A characteristic polynomial for Rydberg atoms with blockade on a bow tie

The bonds ⟨ij⟩ are 1–2, 1–3, 2–3, 3–4, 3–5, 4–5. Each atom is 0 or 1 (excited, at energy δ), and bonded atoms are never both excited. Each allowed flip has amplitude −g. Enclose the lowest eigenvalue E₀ for
  (a) g = 1; δ = 4 on site 3 and −6 elsewhere
  (b) g = 1; δ = −6
  (c) g = 1 on site 3 and 3 elsewhere; δ = 0 on site 3 and −3 elsewhere
  (d) g = 1 on site 3 and 3 elsewhere; δ = −6

Bounds are rounded outwards (lower ones down, upper ones up). Percentages come from the rounded numbers as printed.

(a) No off-diagonal element is positive, so by Perron–Frobenius some ground state is nonnegative and has every symmetry. Up to the site permutations (1 4 2 5) and (1 2), the amplitudes (with their weights) are ψ₁ on 00000 (1), ψ₂ on 10000 (4), ψ₃ on 00100 (1), ψ₄ on 10010 (4). The weight w counts the configurations that share an amplitude. H is symmetric for the squared norm Σ wψ², and ⟨H⟩ = Σ wψ(Hψ)/Σ wψ². On the amplitudes, H acts as
  (Hψ)₁ = −4ψ₂ − ψ₃
  (Hψ)₂ = −ψ₁ − 6ψ₂ − 2ψ₄
  (Hψ)₃ = −ψ₁ + 4ψ₃
  (Hψ)₄ = −2ψ₂ − 12ψ₄
The sums of the principal minors, size by size, are −6 + 4 − 12 = −14; −4 − 1 − 24 + 68 − 48 = −9; −10 + 48 + 12 + 272 = 322; 124. So q(x) = det(x − H) = x⁴ + 14x³ − 9x² − 322x + 124.

Expand about a whole number just below the spectrum: q(−13 + u) = u⁴ − 38u³ + 459u² − 1778u + 592. The roots u are real because H is Hermitian, and positive because the signs alternate. With cₖ the coefficient of uᵏ, Σ 1/u = −c₁/c₀ and Σ 1/u² = (c₁² − 2c₀c₂)/c₀², and each sum exceeds the term of the lowest root. Σ 1/u = 889/296 gives E₀ ≥ −12.6671 (Newton's step), and Σ 1/u² = (1778² − 2·592·459)/592² gives E₀ ≥ −13 + 592/√2617828 ≥ −12.6342. The quotient of the sums is a weighted mean of the roots, so E₀ ≤ −13 + 1778·592/2617828 ≤ −12.5979. The trial state ψ = (1, 3, 0, 9) has Hψ = (−12, −37, −1, −114) and ⟨H⟩ = (−12 − 444 − 4104)/(1 + 36 + 324) = −240/19 ≤ −12.6315.

Hence −12.6342 ≤ E₀ ≤ −12.6315, a gap of 0.43% of the trial energy's depth below the best unsymmetrized configuration (at −12). Numerically (uncertified) E₀ ≈ −12.63339, so the upper bound has 70% of the slack.

(b) Now
  (Hψ)₁ = −4ψ₂ − ψ₃
  (Hψ)₂ = −ψ₁ − 6ψ₂ − 2ψ₄
  (Hψ)₃ = −ψ₁ − 6ψ₃
  (Hψ)₄ = −2ψ₂ − 12ψ₄
The minors add to −6 − 6 − 12 = −24; −4 − 1 + 36 + 68 + 72 = 171; 30 + 48 + 12 − 408 = −318; −356. So q(x) = x⁴ + 24x³ + 171x² + 318x − 356.

Now q(−13 + u) = u⁴ − 28u³ + 249u² − 748u + 242. Σ 1/u = 34/11 gives E₀ ≥ −12.6765, and Σ 1/u² = (748² − 2·242·249)/242² gives E₀ ≥ −13 + 242/√438988 ≥ −12.6348. Their quotient gives E₀ ≤ −13 + 748·242/438988 ≤ −12.5876. The trial state ψ = (1, 3, 0, 9) has Hψ = (−12, −37, −1, −114) and ⟨H⟩ = (−12 − 444 − 4104)/(1 + 36 + 324) = −240/19 ≤ −12.6315.

Hence −12.6348 ≤ E₀ ≤ −12.6315, a gap of 0.52% of the trial energy's depth below the best unsymmetrized configuration (at −12). Numerically E₀ ≈ −12.63360, so the upper bound has 64% of the slack.

(c) Now
  (Hψ)₁ = −12ψ₂ − ψ₃
  (Hψ)₂ = −3ψ₁ − 3ψ₂ − 6ψ₄
  (Hψ)₃ = −ψ₁
  (Hψ)₄ = −6ψ₂ − 6ψ₄
The minors add to −3 − 6 = −9; −36 − 1 − 18 = −55; 3 + 216 + 6 = 225; 18. So q(x) = x⁴ + 9x³ − 55x² − 225x + 18.

Now q(−13 + u) = u⁴ − 43u³ + 608u² − 3020u + 2436. Σ 1/u = 755/609 gives E₀ ≥ −12.1934, and Σ 1/u² = (3020² − 2·2436·608)/2436² gives E₀ ≥ −13 + 2436/√6158224 ≥ −12.0184. Their quotient gives E₀ ≤ −13 + 3020·2436/6158224 ≤ −11.8053. The trial state ψ = (7, 7, 1, 7) has Hψ = (−85, −84, −7, −84) and ⟨H⟩ = (−595 − 2352 − 7 − 2352)/(49 + 196 + 1 + 196) = −2653/221 ≤ −12.0045.

Hence −12.0184 ≤ E₀ ≤ −12.0045, a gap of 0.23% of the trial energy's depth below the best unsymmetrized configuration (at −6). Numerically E₀ ≈ −12.0093, so the lower bound has 65% of the slack.

(d) Now
  (Hψ)₁ = −12ψ₂ − ψ₃
  (Hψ)₂ = −3ψ₁ − 6ψ₂ − 6ψ₄
  (Hψ)₃ = −ψ₁ − 6ψ₃
  (Hψ)₄ = −6ψ₂ − 12ψ₄
The minors add to −6 − 6 − 12 = −24; −36 − 1 + 36 + 36 + 72 = 107; 222 + 432 + 12 − 216 = 450; −2628. So q(x) = x⁴ + 24x³ + 107x² − 450x − 2628.

Now q(−17 + u) = u⁴ − 44u³ + 617u² − 2932u + 1554. Σ 1/u = 1466/777 gives E₀ ≥ −16.4700, and Σ 1/u² = (2932² − 2·1554·617)/1554² gives E₀ ≥ −17 + 1554/√6678988 ≥ −16.3987. Their quotient gives E₀ ≤ −17 + 2932·1554/6678988 ≤ −16.3178. The trial state ψ = (6, 8, 1, 11) has Hψ = (−97, −132, −12, −180) and ⟨H⟩ = (−582 − 4224 − 12 − 7920)/(36 + 256 + 1 + 484) = −4246/259 ≤ −16.3938.

Hence −16.3987 ≤ E₀ ≤ −16.3938, a gap of 0.11% of the trial energy's depth below the best unsymmetrized configuration (at −12). Numerically E₀ ≈ −16.39663, so the upper bound has 58% of the slack.